A screened interlayer exciton in a magnetic field

For layers 1 apart with screening length r₀ = 10, the attraction is modelled as v = ∫₀^∞ e^(−t) dt/√(r² + 1 + 100t²). In excitonic units the relative motion in the continuum plane has H = −½∇² + V, with V = −v + 0.00125r² for equal masses and zero pseudomomentum in a field B = 0.1. Enclose E, the lowest level with angular momentum m = 0.

Bounds are rounded outwards (lower ones down, upper ones up), and coefficients so as to lower each tangent and raise the parabola. Gaps and percentages come from the printed numbers.

Near 0, v ≈ 0.2510, and far out v ≈ 1/r − 100.5/r³. Since V ≥ −1/r, the Coulomb level with no nodes, n = 1/2, gives E ≥ −1²/(2·0.5²) = −2. V is convex in 1/r, so it lies above its tangent at r = 1.8, −0.1107 − 0.1306/r. Hence E ≥ −0.1107 − 0.1306²/(2·0.5²) ≥ −0.1449. V is concave in r², so it lies below the parabola −0.1829 + 0.004682r² that touches at r = 3.2. Its frequency is ω = √0.009364, so E ≤ −0.1829 + ω ≤ −0.0861.

The positive function ψ = (r + 5)^(3.9) exp(−0.7849r) has
  Hψ/ψ = V − 0.308034005 + 0.00245/r + 3.45111/(r + 5) − 5.655/(r + 5)².
Interval arithmetic shows that this exceeds −0.107 everywhere, so by Barta's theorem E does too.
Some values, each from the unrounded v:
r | r·v | V | tangent | parabola | Hψ/ψ
0.09 | 0.0226 | −0.251 | −1.56 | −0.183 | −0.0717
0.3 | 0.0741 | −0.247 | −0.546 | −0.182 | −0.0970
0.7 | 0.163 | −0.232 | −0.297 | −0.181 | −0.105
1 | 0.220 | −0.219 | −0.241 | −0.178 | −0.106
2 | 0.361 | −0.175 | −0.176 | −0.164 | −0.105
3 | 0.457 | −0.141 | −0.154 | −0.141 | −0.105
4 | 0.529 | −0.112 | −0.143 | −0.108 | −0.106
7 | 0.669 | −0.0343 | −0.129 | 0.0465 | −0.0937
10 | 0.752 | 0.0498 | −0.124 | 0.285 | −0.0530

Temple's E ≥ ⟨H⟩ − variance/(ρ − ⟨H⟩) needs a floor ρ under all but one level of m = 0. The tangent at r = 4.5, with n = 3/2, gives 0.0197 − 0.5336²/(2·1.5²) ≥ −0.0436. Counting nodes in a staircase below V gives ρ = 0.034. The trial φ = (1 + 0.5r)exp(−0.5r) has Hφ = (0.25 − 0.0625r)exp(−0.5r) + Vφ, so ⟨H⟩ ≈ 0.0416667 − 0.1611320 + 0.0166667 = −0.1027986, the first term being kinetic, with variance 3.85e-4. Subtracting 3.85e-4/0.137 gives E ≥ −0.1057.

Lehmann's and Ritz's bounds from (1 + αr)exp(−αr), with a geometric sequence of α chosen afresh in each row. The moments (uncertified) are Ritz's, and the variance is that of the mixture with the highest Temple bound. Gaps are relative to the last ⟨v⟩.
functions | first α | ratio | ⟨r⟩ | ⟨v⟩ | variance | lower | upper | gap/⟨v⟩ | seconds, given the α
1 | 0.5 | – | 3.11 | 0.161 | 3.8e-4 | −0.1057 | −0.1027 | 0.018 | 0.06
2 | 0.63 | 1.2 | 2.96 | 0.163 | 4.3e-5 | −0.10428 | −0.10397 | 0.0019 | 0.02
3 | 0.46 | 1.2 | 2.94 | 0.163 | 2.2e-5 | −0.104142 | −0.104086 | 3.4e-4 | 0.1
5 | 0.5 | 1.3 | 2.94 | 0.163 | 1.6e-6 | −0.1041169 | −0.1041073 | 5.9e-5 | 0.04
8 | 0.5 | 1.2 | 2.94 | 0.163 | 4.7e-8 | −0.10410934 | −0.10410907 | 1.7e-6 | 0.06
12 | 0.4 | 1.2 | 2.94 | 0.163 | 2.1e-9 | −0.104109109 | −0.104109095 | 8.6e-8 | 0.09

So −0.104109109 ≤ E ≤ −0.104109095. Half of the variance comes from r < 4.3 with one function, and from r < 15 with 12. Relative to ⟨v⟩, the earlier lower bounds fall short of the best upper one by 1160% (Coulomb), 25% (tangent) and 1.8% (Barta).

Some low levels:
m, level | tangent | parabola | lower | upper
0, 1 | −0.1449 | −0.0861 | −0.10411 | −0.10410
1, 1 | −0.0436 | −0.0068 | −0.01723 | −0.01721
0, 2 | −0.0436 | 0.0576 | 0.03719 | 0.03720
2, 1 | 0.0257 | 0.0576 | 0.05096 | 0.05097
1, 2 | 0.0257 | 0.1168 | 0.10056 | 0.10057
0, 3 | 0.0257 | 0.1735 | 0.15247 | 0.15259
So 2p lies at least 0.0544 below 2s.